Two-mode Dicke model of 20 + 10 qubits

Qubits with Pauli matrices X, Y, Z form groups of N = 20 and 10, and Σₛ sums over group s. They couple to two untruncated modes through q = a + a†, q′ = b + b† and yₛ = ΣₛXᵢ/√Nₛ. In units of a's quantum,
H = a†a + 2.25b†b + 0.25Σ₁Zᵢ + 0.75Σ₂Zᵢ + 0.6qy₁ + 0.25qy₂ − 0.25q′y₁ + 0.25q′y₂.
Enclose the ground energy E over all spin sectors, and ⟨q²⟩.

Bounds are rounded outwards (lower ones down, upper ones up), and product states' energies are rounded up. Gaps come from the printed numbers.

With |A|² = A†A, a†a = |a − a†|²/4 + q²/4 − 1/2, so the commuting coordinates x = (q, q′, y₁, y₂) have the potential xᵀKx/4, with K = [1, 0, 1.2, 0.5; 0, 2.25, −0.5, 0.5; 1.2, −0.5, 0, 0; 0.5, 0.5, 0, 0]. The qubits' splittings are Δ = 0.5, 1.5. If each group were an oscillator (Holstein–Primakoff), the squared frequencies would be the eigenvalues of diag(1, 2.25, 0.5, 1.5)(K + diag(0, 0, 0.5, 1.5)), so z⁴ − 8.5625z³ + 18.56125z² − 6.84046875z − 5.452734375 = 0 and z ≈ −0.367, 1.16, 2.39, 5.39. A negative root means that ⟨X⟩ = 0 is unstable at large N, so there is no estimate. A product state with ⟨X⟩ = 0.957, 0.488, and each mode in its best Gaussian state, gives E ≤ −16.9291. Ritz's method on 18480 permutation-symmetric states about it gives E ≤ −16.9740, a gain of C ≈ 0.0449.

From below, subtract |A|²/4 for one operator A on each mode and each qubit, as if the ground state were a Gaussian in x.
For a: A = (a − a†) + 0.961q − 0.008q′ + 1.245y₁ + 0.226y₂. Its commutator leaves (0.961 − 1)/2 = −0.0195.
For b: A = 1.5(b − b†) − 0.013q + 1.492q′ − 0.307y₁ + 0.214y₂. Its commutator leaves (2.238 − 2.25)/2 = −0.006.
For a qubit of group 1: A = −icY + 1.315(X − y₁/√20) + (0.155q − 0.025q′ + 0.232y₁ − 0.02y₂)/√20. Its own X has the weight 1.315 + (0.232 − 1.315)/20 = 1.26085, so c = 0.5/1.26085 ≈ 0.39656 makes the commutator supply 0.25Z. In the sum over the group, Σ(X − y/√N)² = N − y² and its cross terms cancel, so the group costs 20(c² + 1.315²)/4 ≤ 9.4325.
For a qubit of group 2: A = −icY + 1.315(X − y₂/√10) + (0.226q + 0.142q′ − 0.165y₁ + 1.276y₂)/√10. Its own X has the weight 1.315 + (1.276 − 1.315)/10 = 1.3111, so c = 1.5/1.3111 ≈ 1.14408, and the cost is 10(c² + 1.315²)/4 ≤ 7.5954.
Let W's rows be the linear forms in x that end each A. What is left of K is
K + diag(0, 0, 1.315², 1.315²) − WᵀW = [0.001209, −0.001133, 0.000894, 0.00032; −0.001133, 0.003083, −0.002766, 0.000828; 0.000894, −0.002766, 0.003902, −0.000492; 0.00032, 0.000828, −0.000492, 0.003777].
That is positive semidefinite, with the nonzero pivots 0.0012, 0.0020, 0.0014, 0.0030, so E ≥ −0.0195 − 0.006 − 9.4325 − 7.5954 = −17.0534.

With more digits, and with parts of W left out:
restriction | lower bound | gap/C | time
no x in the modes' A (adiabatic) | −18.555 | 35 | 20 ms
W diagonal | −18.624 | 37 | 20 ms
no q or q′ in the qubits' A | −17.080 | 2.4 | 20 ms
no y in the modes' A | −17.495 | 12 | 20 ms
no restriction | −17.0363 | 1.4 | 20 ms

Re-optimized squares give H + 0.01q² ≥ −16.6966 and H − 0.01q² ≥ −17.4103. Subtracting E ≤ −16.974 and dividing shows 27.74 ≤ ⟨q²⟩ ≤ 43.63 in the ground state, where a's vacuum has 1.

With one thing changed, and C taken afresh in each row:
change | product state's ⟨X⟩ | its energy | oscillator estimate | E | gap/C
mode–qubit couplings × 0.25 | 0, 0 | −12.5000000 | −12.5202058 | [−12.5201544, −12.5201444] | 5.0e-4
× 0.5 | 0, 0 | −12.5000 | −12.6092 | [−12.6055, −12.6042] | 0.012
× 0.75 | 0.843, 0.244 | −13.493 | unstable | [−13.638, −13.557] | 1.3
× 1.5 | 0.993, 0.828 | −29.790 | unstable | [−29.865, −29.815] | 2.0
× 2 | 0.998, 0.94 | −49.936 | unstable | [−49.988, −49.947] | 3.7
each N × 4 | 0.957, 0.488 | −67.716 | unstable | [−67.821, −67.761] | 1.3
each N × 20 | 0.957, 0.488 | −338.582 | unstable | [−338.687, −338.627] | 1.3